Density-matrix bounds for BeH₃⁻ as the Be–H1 bond stretches, (6e, 7o)

The model geometry is planar D3h, with these bond lengths in Å: each Be–H 1.43. From there Be–H1 is set to r = 1.2, 1.43, 1.7, 2.1, 2.4, 2.9 and 3.6 Å, the pieces moving rigidly. At each point H is the Coulomb Hamiltonian of 6 electrons in the 7 natural orbitals of a ¹A₁ CASSCF/cc-pVDZ solution, with 1 inner orbital (1 a₁) kept full. This finite model is defined by its integrals in double precision, and its lower bounds say nothing about the continuum.

Orbitals at 1.43 Å (C2v labels; main atomic weights):
1 (a₁): σ(Be–H); H1 1s 39%, Be 2s 39%
2 (b₂): σ(Be–H2, Be–H3); H2/H3 1s 85%, Be 2p 15%
3 (a₁): σ(Be–H); H2/H3 1s 46%, H1 1s 37%
4 (a₁): σ*(Be–H); Be 2s 55%, H2/H3 1s 26%
5 (a₁): σ*(Be–H1); Be 2p 77%, H1 1s 9%
6 (b₂): on Be; Be 2p 77%, H2/H3 1s 14%
7 (b₁): Be 2pπ

E(r) is H's lowest singlet eigenvalue, in millihartree (mEh) from −16.335 hartree. The correlation energy will mean its depth below the restricted Hartree–Fock solution of H that is reached from Φ, the closed-shell determinant of these orbitals with most weight in that state. How do the lower bounds hold up along this path, and do MP2 or coupled cluster fall below them?

Energy bounds are rounded outwards (lower ones down, upper ones up), and MP2, CCSD and CCSD(T) energies towards E. The bounds' gaps, and the percentages that follow, come from the printed numbers.

⟨H⟩ is linear in the one- and two-electron density matrices (the moments), so its minimum under conditions that every state obeys is a lower bound, here certified in interval arithmetic. The minimizing moments are called the optimum. With annihilators a, occupations n = a†a and their total N, ⟨B†B⟩ ≥ 0 for any linear combination B of monomials aa (D), a†a† (Q) or a†a (G). For aaa (T1) or a†aa (T2), the three-electron terms cancel in ⟨B†B + BB†⟩ ≥ 0. The moments are spin-invariant, and obey the sum rules ⟨X(N − 6)⟩ = ⟨XS_z⟩ = 0 for X = 1 or a†a.

Full CI gives the trial state Ψ (¹A₁), which is numerically exact, so the gaps below are the lower bounds' own slack.
r | natural occupations | weight of Φ | correlation energy | E ≤
1.2 Å | 1.99 1.98 1.98 0.02 0.02 0.01 0.00 | 0.97 | 39.8 | −25.065
1.43 Å | 1.98 1.98 1.98 0.02 0.02 0.02 0.00 | 0.97 | 40.9 | −41.297
1.7 Å | 1.98 1.98 1.97 0.03 0.02 0.02 0.00 | 0.97 | 43.7 | −35.902
2.1 Å | 1.98 1.98 1.95 0.05 0.02 0.02 0.01 | 0.95 | 48.6 | −15.071
2.4 Å | 1.98 1.98 1.93 0.07 0.02 0.02 0.01 | 0.95 | 52.0 | 0.918
2.9 Å | 1.98 1.98 1.90 0.10 0.02 0.02 0.01 | 0.93 | 57.1 | 23.406
3.6 Å | 1.98 1.97 1.87 0.14 0.02 0.02 0.01 | 0.91 | 62.6 | 46.967

Lower bounds, with each gap as a share of the correlation energy:
r | DQ | DQG | DQG+T1 | DQG+T1+T2
1.2 Å | −61.1 (91%) | −29.30 (11%) | −25.862 (2.0%) | −25.098 (0.083%)
1.43 Å | −74.0 (80%) | −45.42 (10%) | −42.060 (1.9%) | −41.330 (0.081%)
1.7 Å | −66.7 (70%) | −39.52 (8.3%) | −36.631 (1.7%) | −35.933 (0.071%)
2.1 Å | −44.7 (61%) | −18.18 (6.4%) | −15.798 (1.5%) | −15.099 (0.058%)
2.4 Å | −28.2 (56%) | −1.94 (5.5%) | 0.187 (1.4%) | 0.890 (0.054%)
2.9 Å | −6.2 (52%) | 20.77 (4.6%) | 22.676 (1.3%) | 23.377 (0.051%)
3.6 Å | 15.0 (51%) | 44.32 (4.2%) | 46.196 (1.2%) | 46.932 (0.056%)
mean seconds | 0.04 | 0.07 | 0.1 | 0.7

Next is the DQG optimum, uncertified. An eigenvalue is the least value of a condition's mean square over B with coefficients of norm 1 (– if above −10⁻⁵).
r | DQG gap | largest difference from Ψ's occupations | T1 eigenvalue | T2 eigenvalue | gap closed by T1
1.2 Å | 4.235 | 0.0032 | −0.0042 | −0.0061 | 81%
1.43 Å | 4.123 | 0.0035 | −0.0051 | −0.0076 | 81%
1.7 Å | 3.618 | 0.0028 | −0.0054 | −0.0089 | 80%
2.1 Å | 3.109 | 0.0023 | −0.0047 | −0.0087 | 77%
2.4 Å | 2.858 | 0.0026 | −0.0041 | −0.0084 | 74%
2.9 Å | 2.636 | 0.0038 | −0.0035 | −0.0074 | 72%
3.6 Å | 2.647 | 0.0050 | −0.0038 | −0.0067 | 71%

At 1.2 Å, where the DQG gap is largest in mEh, Ψ has the leading weights |2220000⟩ 0.972, |2111100⟩ 0.0071, |0220020⟩ 0.0031 (digits are occupations of that point's natural orbitals, in order). The DQG optimum violates T2, for example on orbitals 1 [σ(Be–H1)], 2, 3 [σ(Be–H2, Be–H3)], 4 [σ*(Be–H)], 5 [σ*(Be–H2, Be–H3)] and 6 [σ*(Be–H1)]. Take B₁ = a†₄↓a₂↑a₁↑, B₂ = a†₃↓a₅↑a₁↑ and B₃ = a†₁↓a₆↑a₁↑ (braces are anticommutators).
rounded mean of | Ψ | DQG
{B₁†, B₁} = n₁↑n₂↑(1−n₄↓) + (1−n₁↑)(1−n₂↑)n₄↓ = n₄↓ + n₁↑n₂↑ − n₁↑n₄↓ − n₂↑n₄↓ | 0.9774 | 0.9823
{B₂†, B₂} = n₁↑(1−n₃↓)n₅↑ + (1−n₁↑)n₃↓(1−n₅↑) | 0.0109 | 0.0077
{B₃†, B₃} = n₁↑(1−n₁↓)n₆↑ + (1−n₁↑)n₁↓(1−n₆↑) | 0.0024 | 0.0009
{B₁†, B₂} = [n₁↑ + (1−n₁↑)]a†₂↑a†₃↓a₅↑a₄↓ = a†₂↑a†₃↓a₅↑a₄↓ | 0.0439 | 0.0480
{B₁†, B₃} = −[n₁↑ + (1−n₁↑)]a†₁↓a†₂↑a₆↑a₄↓ = −a†₁↓a†₂↑a₆↑a₄↓ | 0.0142 | 0.0226
{B₂†, B₃} = −[n₁↑ + (1−n₁↑)]a†₁↓a†₅↑a₆↑a₃↓ = −a†₁↓a†₅↑a₆↑a₃↓ | −0.0005 | −0.0024
For B = B₁ − 7B₂ − 14B₃, the last column gives ⟨B†B + BB†⟩ = 0.9823 + 49×0.0077 + 196×0.0009 − 14×0.0480 − 28×0.0226 − 196×0.0024 = −0.2392, against 0.8717 in Ψ. Alone, this 3×3 block gives E ≥ −29.18, closing 2.8% of the gap.

That optimum also violates T1, for example on orbitals 1 [σ(Be–H1)], 4 [σ*(Be–H)], 5 [σ*(Be–H2, Be–H3)] and 6 [σ*(Be–H1)]. Take B₁ = a₅↑a₄↑a₁↓ and B₂ = a₆↑a₅↑a₁↓.
rounded mean of | Ψ | DQG
{B₁†, B₁} = n₁↓n₄↑n₅↑ + (1−n₁↓)(1−n₄↑)(1−n₅↑) = 1 − n₁↓ − n₄↑ − n₅↑ + n₁↓n₄↑ + n₁↓n₅↑ + n₄↑n₅↑ | 0.0052 | 0.0031
{B₂†, B₂} = n₁↓n₅↑n₆↑ + (1−n₁↓)(1−n₅↑)(1−n₆↑) | 0.0018 | 0.0002
{B₁†, B₂} = −[n₁↓n₅↑ − (1−n₁↓)(1−n₅↑)]a†₄↑a₆↑ = (1 − n₁↓ − n₅↑)a†₄↑a₆↑ | 0.0018 | 0.0021
In the last column the cross term's size exceeds the Cauchy–Schwarz limit √(0.0031×0.0002) = 0.0008. For B = B₁ − 2B₂, ⟨B†B + BB†⟩ = 0.0031 + 4×0.0002 − 4×0.0021 = −0.0045, against 0.0052 in Ψ. Alone, this 2×2 block gives E ≥ −29.27, closing 0.7% of the gap.

At 1.43 Å, Ψ has the leading weights |2220000⟩ 0.970, |1211100⟩ 0.0046, |2111010⟩ 0.0040. The DQG optimum violates T2, for example on orbitals 1 [σ(Be–H)], 2 [σ(Be–H2, Be–H3)], 3 [σ(Be–H)], 4 [σ*(Be–H)] and 6 [on Be]. Take B₁ = a†₄↓a₂↑a₁↑, B₂ = a†₁↓a₆↑a₃↑ and B₃ = a†₃↓a₆↑a₁↑, with {B₁†, B₂} = 0.
rounded mean of | Ψ | DQG
{B₁†, B₁} = n₁↑n₂↑(1−n₄↓) + (1−n₁↑)(1−n₂↑)n₄↓ = n₄↓ + n₁↑n₂↑ − n₁↑n₄↓ − n₂↑n₄↓ | 0.9771 | 0.9835
{B₂†, B₂} = (1−n₁↓)n₃↑n₆↑ + n₁↓(1−n₃↑)(1−n₆↑) | 0.0065 | 0.0069
{B₃†, B₃} = n₁↑(1−n₃↓)n₆↑ + (1−n₁↑)n₃↓(1−n₆↑) | 0.0059 | 0.0017
{B₁†, B₃} = [n₁↑ + (1−n₁↑)]a†₂↑a†₃↓a₆↑a₄↓ = a†₂↑a†₃↓a₆↑a₄↓ | 0.0318 | 0.0350
{B₂†, B₃} = −[n₆↑ + (1−n₆↑)]a†₃↑a†₃↓a₁↓a₁↑ = −a†₃↑a†₃↓a₁↓a₁↑ | −0.0040 | −0.0039
For B = B₁ − 8B₂ − 17B₃, the last column gives ⟨B†B + BB†⟩ = 0.9835 + 64×0.0069 + 289×0.0017 − 34×0.0350 − 272×0.0039 = −0.3344, against 0.9290 in Ψ. Alone, this 3×3 block gives E ≥ −45.38, closing 1.0% of the gap.

That optimum also violates T1, for example on orbitals 1 [σ(Be–H)], 2 [σ(Be–H2, Be–H3)], 3 [σ(Be–H)], 5 [σ*(Be–H1)] and 6 [on Be]. Take B₁ = a₆↑a₂↓a₁↑ and B₂ = a₅↓a₃↑a₁↑.
rounded mean of | Ψ | DQG
{B₁†, B₁} = n₁↑n₂↓n₆↑ + (1−n₁↑)(1−n₂↓)(1−n₆↑) = 1 − n₁↑ − n₂↓ − n₆↑ + n₁↑n₂↓ + n₁↑n₆↑ + n₂↓n₆↑ | 0.0035 | 0.0013
{B₂†, B₂} = n₁↑n₃↑n₅↓ + (1−n₁↑)(1−n₃↑)(1−n₅↓) | 0.0015 | 0.0003
{B₁†, B₂} = [n₁↑ + (1−n₁↑)]a†₂↓a†₆↑a₅↓a₃↑ = a†₂↓a†₆↑a₅↓a₃↑ | 0.0004 | 0.0013
In the last column the cross term's size exceeds the Cauchy–Schwarz limit √(0.0013×0.0003) = 0.0006. For B = B₁ − B₂, ⟨B†B + BB†⟩ = 0.0013 + 0.0003 − 2×0.0013 = −0.0010, against 0.0042 in Ψ. Alone, this 2×2 block gains next to nothing.

At 3.6 Å, Ψ has the leading weights |2220000⟩ 0.911, |2202000⟩ 0.064, |1120110⟩ 0.0072. The DQG optimum violates T1, for example on orbitals 1, 2 [σ(Be–H2, Be–H3)], 3 [σ(Be–H1)], 4 [σ*(Be–H1)] and 6 [σ*(Be–H2, Be–H3)]. Take B₁ = a₆↑a₃↑a₂↓ and B₂ = a₄↑a₃↑a₁↓.
rounded mean of | Ψ | DQG
{B₁†, B₁} = n₂↓n₃↑n₆↑ + (1−n₂↓)(1−n₃↑)(1−n₆↑) = 1 − n₂↓ − n₃↑ − n₆↑ + n₂↓n₃↑ + n₂↓n₆↑ + n₃↑n₆↑ | 0.0041 | 0.0034
{B₂†, B₂} = n₁↓n₃↑n₄↑ + (1−n₁↓)(1−n₃↑)(1−n₄↑) | 0.0014 | 0.0020
{B₁†, B₂} = [n₃↑ + (1−n₃↑)]a†₂↓a†₆↑a₄↑a₁↓ = a†₂↓a†₆↑a₄↑a₁↓ | −0.0021 | −0.0036
In the last column the cross term's size exceeds the Cauchy–Schwarz limit √(0.0034×0.0020) = 0.0026. For B = B₁ + B₂, ⟨B†B + BB†⟩ = 0.0034 + 0.0020 − 2×0.0036 = −0.0018, against 0.0013 in Ψ. Alone, this 2×2 block, the better of two tried, gives E ≥ 44.34, closing 0.8% of the gap.

MP2, CCSD (iterated from the CISD amplitudes) and CCSD(T) are floating-point values for the same H, on the restricted Hartree–Fock solution that Φ relaxes to.
r | HOMO–LUMO gap (hartree) | MP2 | CCSD | CCSD(T)
1.2 Å | 0.83 | −12.3 | −24.940 | −25.026
1.43 Å | 0.82 | −27.8 | −41.166 | −41.255
1.7 Å | 0.79 | −20.7 | −35.766 | −35.857
2.1 Å | 0.66 | 2.8 | −14.917 | −15.019
2.4 Å | 0.58 | 20.6 | 1.084 | 0.973
2.9 Å | 0.48 | 45.7 | 23.590 | 23.462
3.6 Å | 0.39 | 71.5 | 47.17 | 47.018
All the values shown lie above the upper bounds, and so above E.

One point's lower bound and another's upper bound enclose E(3.6 Å) − E(1.43 Å), which the trial energies put at 88.264.
conditions | at least | at most | width over that
DQG | 44.32 − (−41.297) = 85.617 | 46.967 − (−45.42) = 92.387 | 7.7%
DQG+T1 | 46.196 − (−41.297) = 87.493 | 46.967 − (−42.060) = 89.027 | 1.7%
DQG+T1+T2 | 46.932 − (−41.297) = 88.229 | 46.967 − (−41.330) = 88.297 | 0.077%
DQG proves that 1.43 Å is the lowest of these points in this orbital space, whereas DQ cannot rule out 1.2 Å, 1.7 Å or 2.1 Å.